Stretching zero-point energy of HAlCl⁺

Consider the 2 bonds of HAlCl⁺, leaving out all other motion: 1 is Al–Cl (2.007 Å, a = 1.48 Å⁻¹); 2 is Al–H (1.543 Å, a = 1.37 Å⁻¹). With Δrᵢ a bond's extension and aᵢ its Morse parameter, let xᵢ = aᵢΔrᵢ ∈ ℝ, pᵢ = −i∂/∂xᵢ and yᵢ = 1 − exp(−xᵢ). Wilson's kinetic matrix and B3LYP/def2-TZVPP force constants, rounded and without couplings under 0.4%, give symmetric matrices g and f. In cm⁻¹, H = p·gp + y·fy, with

p·gp = 2.42p₁² + 32.6p₂² − 2.5p₁p₂,
y·fy = 41900y₁² + 33200y₂² − 600y₁y₂.

Bound its lowest eigenvalue E. All claims are about this model, not about experiment.

Bounds, including any figure marked "at least" or "at most", are rounded outwards (lower ones down, upper ones up); within lower bounds, ε and d·η/2 are rounded up, and the bonds' energies down, while the full N is shrunk slightly. The percentages below come from the printed numbers.

Uncoupled, each bond would be a Morse oscillator with energy √(gᵢᵢfᵢᵢ) − gᵢᵢ/4, in all 317.826 + 1032.196 = 1350.022. Since |2gᵢⱼpᵢpⱼ| ≤ ε(gᵢᵢpᵢ² + gⱼⱼpⱼ²) for ε = |gᵢⱼ|/√(gᵢᵢgⱼⱼ), and likewise for f, paying for the cross terms leaves the shares (0.859, 0.859) of the gᵢᵢ and (0.991, 0.991) of the fᵢᵢ. So E ≥ 293.27 + 952.86 = 1246.13, and with one quantum in bond 1 the next level is at least 1829.57.

Completing a square with any vector field F(x) gives p·gp ≥ div F − F·g⁻¹F. Take F = N(y − η) for a matrix N with diagonal d, so that div F = Σdᵢ(1 − yᵢ), and put η = f⁻¹d/2. What remains is a quadratic form, and

E ≥ tr N − d·η/2 whenever f − Nᵀg⁻¹N ⪰ 0.

For N = diag(274.9, 994.9) that matrix has the pivots 10000, 4.23, and E ≥ 1269.8 − 7.94. The choice N = √(gf) makes the matrix vanish. Its trace is half the sum of the harmonic frequencies 629.6, 2083.6, which before their rounding is at least 1356.6166. It has d = (316.78, 1039.84) and η = (0.00389, 0.0157), whose unrounded values give d·η/2 ≤ 8.7770. A rounded version that passes the test exactly is N = [316.77, −31.13; −45.82, 1039.83], which gives 1347.823.

From above, take the product of exp(−bᵢ(1 − mᵢ)xᵢ + bᵢyᵢ), with b = (131.6, 31.91) and means ⟨y⟩ = m = (0.00391, 0.0157). Its energy is 670.58 (kinetic) + 670.62 (variances) + 8.79 (m·fm). Ritz's method multiplies it by polynomials in y. Each distance below is to the best opposite bound, 1347.844612 or 1347.844630, relative to the anharmonic correction 8.7770.

method | bound | distance | time
N diagonal | ≥ 1261.86 | 980% | 20 ms
N full (4 entries) | ≥ 1347.8396 | 0.057% | 3 ms
degree 0 (1 function) | ≤ 1350.0 | 25% | 10 ms
degree 2 (6 functions) | ≤ 1347.872 | 0.31% | 10 ms
degree 4 (15 functions) | ≤ 1347.84481 | 0.0023% | 10 ms
degree 6 (28 functions) | ≤ 1347.844630 | 0.00021% | 10 ms

Temple's inequality, with the variance 0.008531 at degree 6 and the next level's bound 1829.57, gives E ≥ 1347.844612. That beats the full N. So 1347.844612 ≤ E ≤ 1347.844630 for HAlCl⁺, and the uncoupled value is too high by at least 2.1.

Relative to the diagonal, bonds 1 and 2 are coupled by −0.141 in g and −0.008 in f, and their y's have correlation −0.057 in the Ritz state. Ignoring it costs at most 86 from below (N diagonal) and at most 2.2 from above (a product).

For other masses, recalculate the full N, and the Ritz value at degree 6 with b and m adapted to the new g. A deuteron on bond 2 makes g₂₂ = 16.91 and 1058.8995 ≤ E ≤ 1058.9080.

Gaps and ratios use the printed bounds unless stated. Intermediate decimals and uncertified values are each rounded from full precision. The final lower bound is from Temple's inequality. The rounded N that is printed proves less.